Order of two Bloch levels at Γ in a tetragonal lattice with space group P4₁2₁2

A particle in the infinite continuum has H = −∇² + V, with

V = −0.2 C₁ − 0.2 C₂ − 0.1 C₃
C₁ = sin x cos z + sin x sin z + sin y cos z − sin y sin z
C₂ = cos x cos y
C₃ = sin(x + y) cos z − sin(x − y) sin z

The coordinates are the phases bᵢ·r of the cell's reciprocal basis, so ∇² = ∂x² + ∂y² + 0.25∂z², with energies in units of ħ²b₁²/2m. Reciprocal vectors G = (h, j, l) have integer entries, and |G|² = h² + j² + 0.25l².

At Bloch vector k = (0, 0, 0), sector A is even under (x, y, z) → (x + π, −y + π, −z + 3π/2), and odd under (−y, −x, −z + π). Sector B is even under (−y + π, x + π, z + π/2), and odd under (−y, −x, −z + π). Bound their lowest levels, E_A and E_B, and Δ = E_B − E_A.

Bounds are rounded outwards (lower ones down, upper ones up), and each term in a sum's upper bound is rounded up. Percentages, and bounds on Δ for this V, come from the printed numbers.

Term by term V ≥ −(0.2×4 + 0.2×1 + 0.1×2) = −1.2, and subdividing the cell proves V ≥ v = −0.489.

Sector A has symmetrized waves of kinetic energy 1, 1.25, 2, …, of which six are needed.

function | kinetic energy t | mean square
f₁ = sin 2z | 1 | 1/2
f₂ = sin x cos z + sin x sin z − sin y cos z + sin y sin z | 1.25 | 1
f₃ = sin(x + y) sin z − sin(x − y) cos z | 2.25 | 1/2
f₄ = cos x cos y sin 2z | 3 | 1/8
f₅ = sin x cos 3z − sin x sin 3z − sin y cos 3z − sin y sin 3z | 3.25 | 1
f₆ = sin(x + y) sin 3z + sin(x − y) cos 3z | 4.25 | 1/2

C₁f₁ = (1/2) f₂ − (1/2) f₅
C₂f₁ = f₄
C₃f₁ = (1/2) f₃ + (1/2) f₆
Vf₁ = −0.1 f₂ − 0.05 f₃ − 0.2 f₄ + 0.1 f₅ − 0.05 f₆

So f₁ has energy θ = 1, and squared couplings (after normalization) w₂ = 0.1²×2 = 0.02, w₃ = 0.05² = 0.0025, w₄ = 0.2²/4 = 0.01, w₅ = 0.1²×2 = 0.02 and w₆ = 0.05² = 0.0025. W = V − v is nonnegative with mean 0.489 in f₁, so Cauchy–Schwarz gives W ≥ |Wf₁⟩⟨Wf₁|/⟨f₁, Wf₁⟩ (Aronszajn). This rank-one term lifts the lowest level of −∇² + v from 0.511 to at least E, for any E between that and the next level, 0.761, at which Σ w/(t + v − E) ≤ 0.489²/(E − 0.511) − 0.489. At E = 0.72 the left side is 0.02/0.041 + 0.0025/1.041 + 0.01/1.791 + 0.02/2.041 + 0.0025/3.041 ≤ 0.488 + 0.003 + 0.006 + 0.010 + 0.001 = 0.508 and the right is at least 0.655, so E_A ≥ 0.72. V averages 0 in f₂, so f₁ + u f₂ has energy (1 − 0.4 u + 2.5 u²)/(1 + 2 u²), and u = 0.32 gives E_A ≤ 0.94.

Sector B starts at t = 1, 1.25, 2, …, of which six are needed.

function | t | mean square
g₁ = cos x − cos y | 1 | 1
g₂ = sin x cos z − sin x sin z − sin y cos z − sin y sin z | 1.25 | 1
g₃ = sin(x + y) sin z + sin(x − y) cos z | 2.25 | 1/2
g₄ = sin 2x cos z + sin 2x sin z − sin 2y cos z + sin 2y sin z | 4.25 | 1
g₅ = cos 2x cos y − cos x cos 2y | 5 | 1/2
g₆ = sin(2x + y) cos z − sin(2x − y) sin z − sin(x + 2y) cos z + sin(x − 2y) sin z | 5.25 | 1

C₁g₁ = −g₃ + (1/2) g₄
C₂g₁ = −(1/2) g₁ + (1/2) g₅
C₃g₁ = −(1/2) g₂ + (1/2) g₆
Vg₁ = 0.1 g₁ + 0.05 g₂ + 0.2 g₃ − 0.1 g₄ − 0.1 g₅ − 0.05 g₆

Here θ = 1 + 0.1 = 1.1, and w₂ = 0.05² = 0.0025, w₃ = 0.2²/2 = 0.02, w₄ = 0.1² = 0.01, w₅ = 0.1²/2 = 0.005 and w₆ = 0.05² = 0.0025. Now W has mean 0.589, and E = 0.75 lies between 0.511 and 0.761. The sum is 0.0025/0.011 + 0.02/1.011 + 0.01/3.011 + 0.005/3.761 + 0.0025/4.011 ≤ 0.228 + 0.020 + 0.004 + 0.002 + 0.001 = 0.255, against 0.589²/0.239 − 0.589 ≥ 0.862, so E_B ≥ 0.75. V averages 0 in g₃, so g₁ + u g₃ has energy (1.1 + 0.2 u + 1.125 u²)/(1 + 0.5 u²), and u = −0.17 gives E_B ≤ 1.09.

So far −0.19 ≤ Δ ≤ 0.37, which leaves the order open. Now let P project on a sector's n functions of least kinetic energy, listed above or not. Ritz's upper bound ignores the rest. Schur's lower bound keeps the couplings to them, but lowers V to −0.489 among them. Aronszajn's lowers W = V + 0.489 ≥ 0 to WP(PWP)⁻¹PW, and also bounds the second level, which Temple's inequality needs.

sector | n | Ritz (upper) | Schur | Aronszajn | Temple | (upper − best lower)/splitting | time
A | 1 | 1.00 | 0.69 | 0.72 | −0.09 | 197% | 4 ms
A | 3 | 0.937 | 0.917 | 0.918 | 0.846 | 13% | 4 ms
A | 7 | 0.9230 | 0.9215 | 0.9215 | 0.9105 | 1.1% | 4 ms
A | 17 | 0.921705 | 0.921684 | 0.921685 | 0.921386 | 0.014% | 5 ms
A | 39 | 0.92168639 | 0.92168628 | 0.92168628 | 0.92168350 | 7.8×10⁻⁵% | 7 ms
B | 1 | 1.10 | 0.75 | 0.75 | no bound | 247% | 4 ms
B | 3 | 1.085 | 1.052 | 1.054 | 0.850 | 22% | 4 ms
B | 7 | 1.0685 | 1.0627 | 1.0628 | 0.9706 | 4.0% | 4 ms
B | 17 | 1.063596 | 1.063579 | 1.063579 | 1.062960 | 0.012% | 5 ms
B | 39 | 1.06358052 | 1.06358027 | 1.06358027 | 1.06356561 | 0.00018% | 7 ms

Hence 0.14189388 ≤ Δ ≤ 0.14189424, and A is lower. Among all the levels at this k (uncertified), E_A is band 5 and E_B is band 9.

First-order perturbation theory gives Δ = 0.1. Second order gives 1 − 0.02/0.25 − 0.0025/1.25 − 0.01/2 − 0.02/2.25 − 0.0025/3.25 ≈ 0.9033 for A, which is provably too low, by about 13% of |Δ|. For B it gives 1.1 − 0.0025/0.25 − 0.02/1.25 − 0.01/3.25 − 0.005/4 − 0.0025/4.25 ≈ 1.0691, which is provably too high, by about 3.9% of |Δ|.

With λV in place of V, the two unrounded second-order sums predict Δ ≈ 0.1 λ + 0.06574 λ².

λ | predicted | certified Δ
−1 | −0.0343 | [−0.0481, −0.0480]
0.25 | 0.0291 | [0.0289, 0.0290]
0.5 | 0.0664 | [0.0641, 0.0642]
1 | 0.166 | [0.141, 0.142]
2 | 0.463 | [0.279, 0.280]
4 | 1.45 | [0.474, 0.475]